Ground-state bootstrap of a Kerr oscillator with one- and three-photon driving

A bosonic mode a has, with no cut-off on the number of quanta,
  H = a†²a² − 3a†a − (a† + a) − 0.25(a†³ + a³) − 0.25(a†²a + a†a²).
Bound its lowest eigenvalue E₀ on both sides.

Bounds, including derived ones, are rounded outwards (lower ones down, upper ones up). Widths and growth factors come from the printed numbers, and keep two significant digits.

Means are taken in a ground state, averaged over complex conjugation, so they are real. The equation of motion is
  [a, H] = 2a†a² − 0.75a†² − 0.5a†a − 0.25a² − 3a − 1
For y(m, n) = ⟨a†ᵐaⁿ⟩, stationarity is the recursion
  2(m − n) y(m + 1, n + 1) + 0.75n y(m + 2, n − 1) − 0.25(m − 2n) y(m + 1, n) − 0.25(2m − n) y(m, n + 1) − 0.75m y(m − 1, n + 2) + (m − n)(m + n − 4) y(m, n) + 0.75n(n − 1) y(m + 1, n − 2) + 0.25n(n + 3) y(m, n − 1) − 0.25m(m + 3) y(m − 1, n) − 0.75m(m − 1) y(m − 2, n + 1) + 0.25n(n − 2)(n − 1) y(m, n − 3) − 0.25m(m − 2)(m − 1) y(m − 3, n) = 0
Some of its first cases, as ⟨[O, H]⟩ = 0, are
  O = a: 2⟨a†a²⟩ − ⟨a²⟩ − 0.5⟨a†a⟩ − 3⟨a⟩ − 1 = 0
  O = a²: 4⟨a†a³⟩ − 0.5⟨a³⟩ − 2.5⟨a†a²⟩ − 4⟨a²⟩ − 4⟨a⟩ = 0
  O = a†a²: 2⟨a†²a³⟩ + 0.75⟨a⁴⟩ − 1.5⟨a†a³⟩ − 0.75⟨a†²a²⟩ − ⟨a†a²⟩ − 0.5⟨a²⟩ − 2.5⟨a†a⟩ = 0
  O = a³: 6⟨a†a⁴⟩ − 0.75⟨a⁴⟩ − 1.5⟨a†a³⟩ − 2.25⟨a†²a²⟩ − 3⟨a³⟩ − 4.5⟨a²⟩ − 4.5⟨a†a⟩ − 1.5 = 0
No operator lowers the ground energy, so ⟨O†[H, O]⟩ ≥ 0:
  O = a: −2⟨a†²a²⟩ + 0.75⟨a³⟩ + 0.75⟨a†a²⟩ + 3⟨a†a⟩ + ⟨a⟩ ≥ 0
  O = a†: 2⟨a†²a²⟩ − 0.75⟨a³⟩ − 0.75⟨a†a²⟩ + ⟨a†a⟩ − 2⟨a⟩ − 3 ≥ 0
  O = a†a: 2.25⟨a³⟩ + 0.25⟨a†a²⟩ + ⟨a⟩ ≥ 0
  O = a²: −4⟨a†³a³⟩ + 1.5⟨a†a⁴⟩ + 1.5⟨a†²a³⟩ + 4⟨a†²a²⟩ + 1.5⟨a³⟩ + 2.5⟨a†a²⟩ ≥ 0
  O = a†²: 4⟨a†³a³⟩ − 1.5⟨a†a⁴⟩ − 1.5⟨a†²a³⟩ + 20⟨a†²a²⟩ − 4.5⟨a³⟩ − 9.5⟨a†a²⟩ + 8⟨a†a⟩ − 10⟨a⟩ − 8 ≥ 0

For a short certificate, H equals −9.12 + v†Gv, where the positive pivots of G's Gaussian elimination show that it is a sum of squares:
  v = (a², a†a, a†², a, a†, 1), G = [0.07422, 0.1187, 0, −0.1301, −0.1448, −0.1144; 0.1187, 0.9056, −0.1187, 0.41748, −0.596, −2.626; 0, −0.1187, 0.02018, −0.1052, 0.05862, 0.4095; −0.1301, 0.41748, −0.1052, 0.78928, −0.0577, −1.966; −0.1448, −0.596, 0.05862, −0.0577, 0.4764, 1.44476; −0.1144, −2.626, 0.4095, −1.966, 1.44476, 8.60324], pivots ≈ 0.074, 0.72, 5.0×10⁻⁴, 0.010, 0.0015, 0.0085
So E₀ ≥ −9.12.

By themselves, squares O†O with O above degree 2 add nothing, since their leading terms can't cancel. They count in the rows that impose both ⟨O†O⟩ ≥ 0 and ⟨O†[H, O]⟩ ≥ 0. The table has the least and greatest ⟨H⟩ that the constraints allow, for all O up to a degree, from exactly checked semidefinite duals. The width between them is relative to 0.429, the best upper bound's gain over the best coherent state, whose energy is about −8.670.

constraints | free moments | lower | upper | width | seconds
squares only | 8 | −9.1068 | none | — | 0.02
both, degree 2 | 8 | −9.1059 | −0.503 | 20 | 0.03
both, degree 3 | 11 | −9.09983 | −7.701 | 3.3 | 0.06
both, degree 4 | 14 | −9.09910547 | −9.0967 | 0.0056 | 0.1
both, degree 5 | 17 | −9.099104478 | −9.099104477 | 2.3×10⁻⁹ | 0.2

A trial state with 70 oscillator states gives E₀ ≤ −9.099104477. With constraints left out at degree 4, each bound's distance from the opposite end of the best interval, [−9.099104478, −9.099104477], grows by the factor in brackets:

restriction | lower | upper
O above degree 2 only annihilates | −9.1010 (×1900) | −6.745 (×980)
O above degree 2 has at most one creation operator | −9.09966 (×560) | −8.766 (×140)
⟨O†[H, O]⟩ ≥ 0 only to degree 3, stationarity kept | −9.0991096 (×5.2) | −9.078 (×8.8)
⟨O†O⟩ only to degree 3 | −9.09952 (×420) | −8.419 (×280)

With ⟨H⟩ at most the trial state's energy, the constraints bound other means, beside uncertified values.

mean of | certified at degree 4 | an optimum with squares only
a†a | [3.24400, 3.24403] | 3.25
a†²a² | [9.14183, 9.14192] | 9.13
a† + a | [3.53209, 3.53211] | 3.52
a†² + a² | [5.75132, 5.75137] | 5.72

The best coherent state, rounded to a = 1.8, gives E₀ ≤ −8.654. The ratio ⟨a†²a²⟩/⟨a†a⟩² is in [0.8686, 0.8688], so the number distribution is narrower than Poisson's. The variance of a + a† is in [0.7635, 0.7638], below the vacuum's 1.